Self-gravitating matter in 3D: 20 fermions (11 up, 9 down)

In the 3D continuum, with ħ = G = m = 1, 20 fermions (11 up, 9 down) have H = Σ pᵢ²/2 − Σ 1/rᵢⱼ, with 190 pairs. Bound the lowest energy E at zero total momentum.

Final and intermediate bounds are rounded outwards (lower ones down, upper ones up). Gaps come from the printed bounds.

1. Pairs. Since Σ pᵢ² = Σ (pᵢ − pⱼ)²/20, H is 1/10 of a sum over pairs of −∇² − 10/r, whose lowest even and odd levels are −25 and −25/4. Ignoring the Pauli principle, E ≥ −19·25 = −475.
The swaps of internal states sum to at least the total content (column − row) of the Young diagram with rows 11, 9, which is 55 + 27 = 82. So on average at least 136 pairs are odd in space, and E ≥ −(1/10)(54·25 + 136·(25/4)) = −220.

2. Each particle as a nucleus. Following Lévy-Leblond, H = Σᵢ Σⱼ (pⱼ²/38 − 1/(2rᵢⱼ)) over j ≠ i. For each i the other 19 are independent fermions with levels −19/(8n²), where n = 1, 2, 3, … has 1, 4, 9, … orbitals.
For 20 choices of i they fill the shells as 2, 8, 9, and Σ 1/n² = 2 + 8/4 + 9/9 = 5.
So E ≥ −(19/8)·(20·5) = −237.5.

3. A determinant. Fill the unit oscillator's orbitals, labelled by Cartesian quanta: (0,0,0) (1,0,0) (0,1,0) (0,0,1) (2,0,0) (1,1,0) (1,0,1) (0,2,0) (0,1,1) (0,0,2) (3,0,0) for spin up; (0,0,0) (1,0,0) (0,1,0) (0,0,1) (2,0,0) (1,1,0) (1,0,1) (0,2,0) (0,0,2) for spin down. The pair distribution follows from the form factors ⟨a|e^(ik·r)|b⟩, quoted without e^(−x/2), where x = k²/2. Each mode contributes the Laguerre polynomial Lₙ(y) on the diagonal, and the squared modulus (m!/n!)y^(n−m)[Lₘ^(n−m)(y)]² between m < n quanta, with y half the square of that component of k.
Averaged over directions, the square of the diagonal form factors' sum is 400 − 1240x/3 + 2363x²/15 − 961x³/35 + 8669x⁴/3780 − 5x⁵/54 + x⁶/468.
Exchange removes the sum of all squared moduli, 11 + 5.6x² − 44x³/35 + 47x⁴/126 − 5x⁵/231 + x⁶/468 (spin up) and 9 + 59x²/15 − 5x³/7 + 27x⁴/140 (spin down).
Halving the rest, Σ⟨e^(ik·rᵢⱼ)⟩ = (190 − 620x/3 + 74x² − 446x³/35 + 653x⁴/756 − 295x⁵/8316)e^(−x). By Fourier transformation, xʲe^(−x) adds to ⟨rˢ⟩ the Gaussian's value times (−s/2)(1 − s/2)…(j − 1 − s/2).
In Σ⟨1/rᵢⱼ⟩ the powers of x count as 1, 1/2, 3/4, 15/8, … times √(2/π), which gives (190 − 310/3 + 111/2 − 669/28 + 3265/576 − 1475/1408)·√(2/π) ≥ 98.055.
No particle can lose a quantum, so the centre of mass is in its ground state, and the relative motion has the oscillator energy 31 + 57/2 = 119/2, half of it kinetic.
The best dilation gives E ≤ −98.055²/119 ≤ −80.7. Jensen's inequality with Σ⟨rᵢⱼ²⟩ = 1190 would have given only −190³/(1190·119) ≤ −48.4.

Result: −220 ≤ E ≤ −80.7. Relative to the trial state's total binding, 80.7, the gaps are 489% (pairs), 173% (even and odd pairs) and 194% (Lévy-Leblond). As bosons in one Gaussian, the 20 would reach −(190·√(2/π))²/57 ≤ −403.1, so the Pauli principle costs at least 183.1.

Second case. With ħ = G = m = 1, 20 fermions (10 up, 10 down) have H = Σ pᵢ²/2 − Σ 1/rᵢⱼ, with 190 pairs.

1. Pairs. Since Σ pᵢ² = Σ (pᵢ − pⱼ)²/20, H is 1/10 of a sum over pairs of −∇² − 10/r, whose lowest even and odd levels are −25 and −25/4. Ignoring the Pauli principle, E ≥ −19·25 = −475.
The swaps of internal states sum to at least the total content (column − row) of the Young diagram with rows 10, 10, which is 45 + 35 = 80. So on average at least 135 pairs are odd in space, and E ≥ −(1/10)(55·25 + 135·(25/4)) = −1775/8 ≥ −221.9.

2. Each particle as a nucleus. As in the last case.

3. A determinant. Fill the unit oscillator's orbitals, labelled by Cartesian quanta: (0,0,0) (1,0,0) (0,1,0) (0,0,1) (2,0,0) (1,1,0) (1,0,1) (0,2,0) (0,1,1) (0,0,2) for both spins.
Averaged over directions, the square of the diagonal form factors' sum is 400 − 400x + 140x² − 20x³ + x⁴.
Exchange removes the sum of all squared moduli, 10 + 5x² − x³ + x⁴/4 (each spin).
Halving the rest, Σ⟨e^(ik·rᵢⱼ)⟩ = (190 − 200x + 65x² − 9x³ + x⁴/4)e^(−x).
In Σ⟨1/rᵢⱼ⟩ the powers of x count as 1, 1/2, 3/4, 15/8, … times √(2/π), which gives (190 − 100 + 195/4 − 135/8 + 105/64)·√(2/π) ≥ 98.551.
No particle can lose a quantum, so the centre of mass is in its ground state, and the relative motion has the oscillator energy 30 + 57/2 = 117/2, half of it kinetic.
The best dilation gives E ≤ −98.551²/117 ≤ −83.0. Jensen's inequality with Σ⟨rᵢⱼ²⟩ = 1170 would have given only −190³/(1170·117) ≤ −50.1.

Result: −221.9 ≤ E ≤ −83.0. Relative to the trial state's total binding, 83.0, the gaps are 472% (pairs), 167% (even and odd pairs) and 186% (Lévy-Leblond). As bosons in one Gaussian, the 20 would reach −(190·√(2/π))²/57 ≤ −403.1, so the Pauli principle costs at least 181.2.

Third case. With ħ = G = m = 1, 20 fermions with 7, 7 and 6 in three internal states have H = Σ pᵢ²/2 − Σ 1/rᵢⱼ, with 190 pairs.

1. Pairs. Since Σ pᵢ² = Σ (pᵢ − pⱼ)²/20, H is 1/10 of a sum over pairs of −∇² − 10/r, whose lowest even and odd levels are −25 and −25/4. Ignoring the Pauli principle, E ≥ −19·25 = −475.
The swaps of internal states sum to at least the total content (column − row) of the Young diagram with rows 7, 7, 6, which is 21 + 14 + 3 = 38. So on average at least 114 pairs are odd in space, and E ≥ −(1/10)(76·25 + 114·(25/4)) = −1045/4 ≥ −261.3.

2. Each particle as a nucleus. Following Lévy-Leblond, H = Σᵢ Σⱼ (pⱼ²/38 − 1/(2rᵢⱼ)) over j ≠ i. For each i the other 19 are independent fermions with levels −19/(8n²), where n = 1, 2, 3, … has 1, 4, 9, … orbitals.
For 20 choices of i they fill the shells as 3, 12, 4, and Σ 1/n² = 3 + 12/4 + 4/9 = 58/9.
So E ≥ −(19/8)·(20·(58/9)) = −2755/9 ≥ −306.2.

3. A determinant. Fill the unit oscillator's orbitals, labelled by Cartesian quanta: (0,0,0) (1,0,0) (0,1,0) (0,0,1) (2,0,0) (1,1,0) (0,2,0) for two internal states; (0,0,0) (1,0,0) (0,1,0) (0,0,1) (2,0,0) (0,2,0) for one internal state.
Averaged over directions, the square of the diagonal form factors' sum is 400 − 1000x/3 + 1567x²/15 − 506x³/35 + 27x⁴/35.
Exchange removes the sum of all squared moduli, 7 + 2.6x² − 8x³/21 + 32x⁴/315 (each of two internal states) and 6 + 1.8x² − 6x³/35 + 19x⁴/315 (one internal state).
Halving the rest, Σ⟨e^(ik·rᵢⱼ)⟩ = (190 − 500x/3 + 731x²/15 − 142x³/21 + 16x⁴/63)e^(−x).
In Σ⟨1/rᵢⱼ⟩ the powers of x count as 1, 1/2, 3/4, 15/8, … times √(2/π), which gives (190 − 250/3 + 36.55 − 355/28 + 5/3)·√(2/π) ≥ 105.48.
No particle can lose a quantum, so the centre of mass is in its ground state, and the relative motion has the oscillator energy 25 + 57/2 = 107/2, half of it kinetic.
The best dilation gives E ≤ −105.48²/107 ≤ −103.9. Jensen's inequality with Σ⟨rᵢⱼ²⟩ = 1070 would have given only −190³/(1070·107) ≤ −59.9.

Result: −261.3 ≤ E ≤ −103.9. Relative to the trial state's total binding, 103.9, the gaps are 357% (pairs), 151% (even and odd pairs) and 195% (Lévy-Leblond). As bosons in one Gaussian, the 20 would reach −(190·√(2/π))²/57 ≤ −403.1, so the Pauli principle costs at least 141.8.